Weighted clusters for the spin-1/2 XY model on the face-centred cubic lattice, Δ = 0

Spins 1/2 sit on the infinite face-centred cubic lattice. Its 3D cell has one site (A), and A(1,0,0) is A shifted by (1,0,0) cells. Each cell's six bonds are equivalent, with J = 1: A–A(1,0,0), A–A(0,1,0), A–A(0,0,1), A–A(1,−1,0), A–A(1,0,1), A–A(0,1,1).
H = Σ J (SˣᵢSˣⱼ + SʸᵢSʸⱼ + Δ SᶻᵢSᶻⱼ) counts each bond once, with Δ = 0 and ħ = 1. Bound the ground-state energy per site, e.

Bounds are rounded outwards (lower ones down, upper ones up), and a tiny safety margin can shift even round values. Gaps and percentages come from the printed numbers.

Let t be the mean of ⟨SˣSˣ + SʸSʸ⟩ over the bonds and z that of ⟨SᶻSᶻ⟩ over the bonds. Then e = 6t. One bond splits by its total Sᶻ, with levels −0.5, 0.5, 0. Term by term, e ≥ −6 × 0.5 = −3.0000.

Any state bounds e from above. These repeat a unit along the given cell vectors, perhaps with commuting or disjoint gates on top, so that interval arithmetic can evaluate them on the infinite lattice.
optimized unit | repeated by | e ≤
two unentangled spins | (1,0,0) (1,−1,1) (0,1,1) | −0.5 + 10⁻⁶
two spins with 12 commuting gates exp(−iθSᶻSᶻ), one a bond, in local axes | (1,0,0) (1,−1,1) (0,1,1) | −0.5683
one 16-site cluster | (3,0,1) (1,−2,1) (0,2,2) | −0.5415
one 16-site cluster joined by four 4-site gates | (3,0,1) (1,−2,1) (0,2,2) | −0.5596

For Anderson's cluster bound, spread one cell's total couplings, 6 for t and 0 for z, over the matching terms in a cluster, to make an operator W. Averaged over its symmetry copies, ⟨W⟩ = e in the ground state, so e ≥ λ for its lowest eigenvalue λ. The weights can be tuned, and other terms added with weights that cancel over equivalent places, since neither changes that average. These are six of 49 clusters tried with tuned weights, each the best trade-off of bound and simplicity in its size range, except II, picked as a weaker contrast:
I, a triangle with two of its 22 neighbours: A, A(1,0,0), A(0,0,−1), A(0,1,0), A(0,−1,−1)
II, a square with two of its 26 neighbours: A, A(1,0,0), A(1,1,1), A(0,1,1), A(0,1,0), A(1,0,1)
III, a triangle with one of its 22 neighbours and three further sites: A, A(1,0,0), A(0,0,−1), A(0,1,0), A(0,2,0), A(−1,2,0), A(0,2,1)
IV, a triangle with six of its 22 neighbours: A, A(1,0,0), A(0,0,−1), A(0,1,0), A(0,−1,−1), A(1,−1,0), A(1,−1,−1), A(1,0,1), A(1,0,−1)
V, A with eleven of its twelve neighbours: A, A(−1,0,0), A(0,1,1), A(0,−1,−1), A(0,−1,0), A(0,0,1), A(−1,1,0), A(−1,0,−1), A(0,1,0), A(0,0,−1), A(1,−1,0), A(1,0,1)
VI, A with its twelve neighbours: A, A(1,0,0), A(−1,0,0), A(0,1,0), A(0,−1,0), A(0,0,1), A(0,0,−1), A(1,−1,0), A(−1,1,0), A(1,0,1), A(−1,0,−1), A(0,1,1), A(0,−1,−1)

The table has certified lower bounds on e, with the number of free weights in brackets. The gap is from a row's best bound to the best trial state's energy, relative to that energy's magnitude, 0.5683.
cluster | sites | bonds | equal weights | tuned weights | added pair terms | added four-site terms | gap | seconds
I | 5 | 8 | −1.0588 | −0.8837 (8) | none free | −0.8136 (14) | 43% | 0.1
II | 6 | 12 | −1.0001 | none free | none free | none free | 76% | 0.1
III | 7 | 12 | −0.8536 | −0.7850 (2) | none free | −0.7847 (3) | 38% | 0.3
IV | 9 | 21 | −0.8158 | −0.7310 (22) | −0.7281 (34) | not run | 28% | 0.6
V | 12 | 31 | −0.7713 | −0.6771 (18) | −0.6760 (36) | not run | 19% | 4
VI | 13 | 36 | −0.7138 | −0.6637 (2) | none free | not run | 17% | 2
On VI, tuned weights close 34% of the gap from −0.7138 and added pair terms none. The 5 sites of I beat the 6 of II by 0.1865.

Number the sites of III from 1 to 7. Each row's terms share its weight evenly.
for | terms | equal weight | mean in a ground state of that W | tuned weight
t | 1–2, 1–3, 2–3, 5–6, 5–7, 6–7 | 3 | −0.167 | 1.79
t | 1–4, 2–4, 3–4, 4–5, 4–6, 4–7 | 3 | −0.118 | 4.21
z | 1–2, 1–3, 2–3, 5–6, 5–7, 6–7 | 0 | −0.083 | −0.23
z | 1–4, 2–4, 3–4, 4–5, 4–6, 4–7 | 0 | −0.042 | 0.23
Equal weights let t be −0.167 on 1–2 but −0.118 on the equivalent 1–4. Tuning gives these two terms the weights 0.30 and 0.70, and both means become −0.131 in a mixture of the tuned W's lowest states. For total Sᶻ = 1/2, 3/2, 5/2, 7/2, W's lowest levels are −0.7850, −0.7820, −0.7849, 0.0000. With these rounded weights, interval Cholesky factorization proves W ≥ −0.7850, so e ≥ −0.7850.

The best lower bound is the table's entry for VI with tuned weights, whose certificate isn't printed. So −0.6637 ≤ e ≤ −0.5683, which is 0.0683 to 0.1637 below the unentangled state's −0.5. Diagonalizing 15 sites with periods (2,1,2) (2,−2,−1) (1,1,−1) gives an uncertified −0.4392, which the upper bound rules out for the infinite lattice.
uncertified mean | optimum of cluster VI | best trial state | difference × coefficient in e
t | −0.1106 | −0.0947 | 0.0954
z | −0.0251 | −0.0122 | 0.0000
The last column adds up to 0.0954, which is cluster VI's gap.

Retuning cluster V, without added terms, at other values of Δ gives these bounds, beside its uncertified means:
Δ | e ≥ | t | z
−0.6 | −0.9001 | 0.00 | 0.25
−0.4 | −0.6218 | −0.11 | −0.02
−0.2 | −0.6476 | −0.11 | −0.02
0.2 | −0.7121 | −0.11 | −0.03
0.4 | −0.7525 | −0.11 | −0.04
0.8 | −0.8498 | −0.11 | −0.04
Used as a trial state at another Δ, the original ground state has energy e + (6z)(Δ), which can't be below that row's bound. Since e ≤ −0.5683, Δ = 0.8 gives z ≥ (−0.8498 + 0.5683)/4.8 ≥ −0.059 and Δ = −0.4 gives z ≤ (−0.6218 + 0.5683)/(−2.4) ≤ 0.023.